An image state outside a dielectric in a pressing field

The image charge is 0.5, and its plane lies β = 0.5 behind the wall, so v = 0.125/(z + 0.5). In atomic units H = −½ d²/dz² + V on the continuum z > 0, with a hard wall at 0 and V = −v + 0.01z. Enclose E, the third level.

Bounds are rounded outwards (lower ones down, upper ones up), and coefficients so as to lower each tangent and raise the parabola; even an exact value may get a small safety margin. Gaps and percentages come from the printed numbers.

Near 0, v ≈ 0.25 − 0.5z, and far out v ≈ 0.125/z − 0.0625/z². Since V ≥ −0.125/z, the Coulomb level with two nodes, n = 3, gives E ≥ −0.125²/(2·3²) = −1/1152. V is convex in 1/z, so it lies above its tangent at z = 9.5, 0.1893 − 1.016/z. Hence E ≥ 0.1893 − 1.016²/(2·3²) ≥ 0.1319. V is concave in z², so it lies below the parabola 0.0573 + 0.0003784z² that touches at z = 14. Its frequency is ω = √0.0007568, so E ≤ 0.0573 + 5.5ω ≤ 0.2087.

Some values, each from the unrounded v:
z | z·v | V | tangent | parabola
0.4 | 0.0556 | −0.135 | −2.35 | 0.0574
1 | 0.0833 | −0.0733 | −0.827 | 0.0577
3 | 0.107 | −0.00571 | −0.149 | 0.0607
7 | 0.117 | 0.0533 | 0.0442 | 0.0758
10 | 0.119 | 0.0881 | 0.0877 | 0.0951
20 | 0.122 | 0.194 | 0.139 | 0.209
30 | 0.123 | 0.296 | 0.155 | 0.398
70 | 0.124 | 0.698 | 0.175 | 1.91

Temple's E ≥ ⟨H⟩ − variance/(ρ − ⟨H⟩) needs a floor ρ under all but three levels. The tangent at z = 12, with n = 4, gives 0.2395 − 1.556²/(2·4²) ≥ 0.1638, which is below E. Counting nodes in a staircase below V gives ρ = 0.2358.

Lehmann's and Ritz's bounds from z (1 + αz)exp(−αz), with a geometric sequence of α chosen afresh in each row. The moments (uncertified) are Ritz's, and the variance is that of the mixture with the highest Temple bound. Gaps are relative to the last ⟨v⟩.
functions | first α | ratio | ⟨z⟩ | ⟨v⟩ | variance | lower | upper | gap/⟨v⟩ | seconds, given the α
3 | 0.28 | 1.2 | 14.9 | 0.0161 | 0.0019 | 0.148 | 0.204 | 3.9 | 0.02
4 | 0.3 | 1.3 | 14.4 | 0.0141 | 8.1e-4 | 0.175 | 0.196 | 1.5 | 0.02
5 | 0.4 | 1.2 | 12.7 | 0.0153 | 4.5e-4 | 0.1824 | 0.1912 | 0.62 | 0.02
7 | 0.3 | 1.2 | 13.3 | 0.0141 | 5.4e-5 | 0.18884 | 0.18968 | 0.059 | 0.03
10 | 0.2 | 1.2 | 13.2 | 0.0142 | 1.7e-5 | 0.189285 | 0.189385 | 0.0070 | 0.04
14 | 0.3 | 1.2 | 13.2 | 0.0142 | 1.2e-6 | 0.189340 | 0.189356 | 0.0011 | 0.05
19 | 0.2 | 1.2 | 13.2 | 0.0142 | 4.8e-8 | 0.18935356 | 0.18935454 | 6.9e-5 | 0.07

So 0.18935356 ≤ E ≤ 0.18935454. Half of the variance comes from z < 12 with three functions, and from z < 17 with 19. Relative to ⟨v⟩, the earlier lower bounds fall short of the best upper one by 1340% (Coulomb) and 405% (tangent).

Varying the pressing field:
the pressing field | tangent | parabola | lower | upper
0.0035 | 0.0627 | 0.10172 | 0.090666 | 0.090674
0.007 | 0.1026 | 0.1636 | 0.147681 | 0.147690
0.01 | 0.1319 | 0.2087 | 0.189353 | 0.189355
0.014 | 0.167 | 0.2622 | 0.239066 | 0.239079
0.028 | 0.2702 | 0.4194 | 0.385215 | 0.385240